Extinction rate of a population with threshold infection and coalescence

Each site of an infinite chain is empty (0) or holds a particle (1). Strings of adjacent sites change as follows:
1 → 0 at rate 1
100 → 110, 001 → 011 and 101 → 111 at rate 0.5 each
11 → 10 and 11 → 01 at rate 1 each
Bound the gap α above the empty state: the supremum of the rates at which the mean particle number decays exponentially from every finite start.

Bounds are rounded outwards (lower ones down, upper ones up). The percentage width comes from the printed bounds.

Let [w] count the occurrences of a pattern w, with * for any site, and let a prime denote the expected rate of change. Empty sites can be eliminated, as in [10] = [1] − [11]. Then
[1]′ = −3[11] − 0.5[1*1] + 0.5[111]
[11]′ = [1] − 5[11] − 2[111]
[1*1]′ = [11] − 2[1*1] − 3[111] + [1**1] − 2[1*11] − 2[11*1] + [1111]
[111]′ = [11] + 0.5[1*1] − 8.5[111] − 2[1111]

Lower bounds. These equations need not close. It is enough to find a combination F, at least a multiple of the particle number, with F′ ≤ −γF in every finite configuration; then α ≥ γ.
- F = [1] has F′ = −3[11] − 0.5[1*1] + 0.5[111]. On the configurations 1, 11, 101, 111, 1001, 1011, 1101, 1111, −F′/F is 0, 1.50, 0.25, 2.00, 0, 1.17, 1.17, 2.25. In general −F′ = 3[11] + 0.5[101] ≥ 0, which does not show decay.
- F = 20[1] − 9[11] = 11[1] + 9[01] has F′ = −9[1] − 15[11] − 10[1*1] + 28[111]. On the configurations 1, 11, 101, 111, 1001, 1011, 1101, 1111, −F′/F is 0.45, 1.06, 0.70, 0.93, 0.45, 1.02, 1.02, 0.85. In general −F′ − 0.45F = 1.05[11] + 18[011] + 10[101] ≥ 0, so α ≥ 0.45.
- F = 20[1] − 13[11] − 2[1*1] + 5[111] = 10[1] + 5[01] + 2[001] + 3[010] has F′ = −13[1] + 8[11] − 3.5[1*1] − 0.5[111] − 2[1**1] + 4[1*11] + 4[11*1] − 12[1111]. On the configurations 1, 11, 101, 111, 1001, 1011, 1101, 1111, −F′/F is 0.65, 0.67, 0.78, 0.73, 0.70, 0.72, 0.72, 0.89. In general −F′ − 0.65F = 0.45[11] + 0.8[101] + 2.05[111] + 2[0101] + 2[1001] + 2[1010] + 6[1111] ≥ 0, so α ≥ 0.65.

Upper bounds. Ending the process once its particles span more than 3 sites only speeds the decay. The shapes 1, 11, 101, 111 then have the generator G = [[−2,1,0,0], [4,−5,0,1], [2,0,−3.5,0.5], [0,4,3,−8]]. The vector f = (25, 30, 23, 26) has −Gf = (20, 24, 17.5, 19) ≤ 0.800f, so α ≤ 0.800. Widths 2, 4, 6, 9, 12 with f optimized give 1.00, 0.727, 0.6846, 0.67569, 0.674975 (the last in 4 s).

An F with F′ ≥ −γF likewise gives α ≤ γ. Linear programs over the patterns up to each length, verified in integers, give:
length | α ≥ | α ≤ | seconds
1 | none | 3.00 | 0.2
2 | 0.458 | 1.15 | 0.2
3 | 0.660 | 0.828 | 0.2
4 | 0.6730 | 0.728 | 0.3
5 | 0.67464 | 0.696 | 0.4
6 | 0.67486 | 0.6834 | 0.7
8 | 0.674910 | 0.6764 | 16

So 0.674910 ≤ α ≤ 0.674975, a width of 0.0096% of the upper bound. Of the lengths tried, 2 is the first to prove exponential extinction.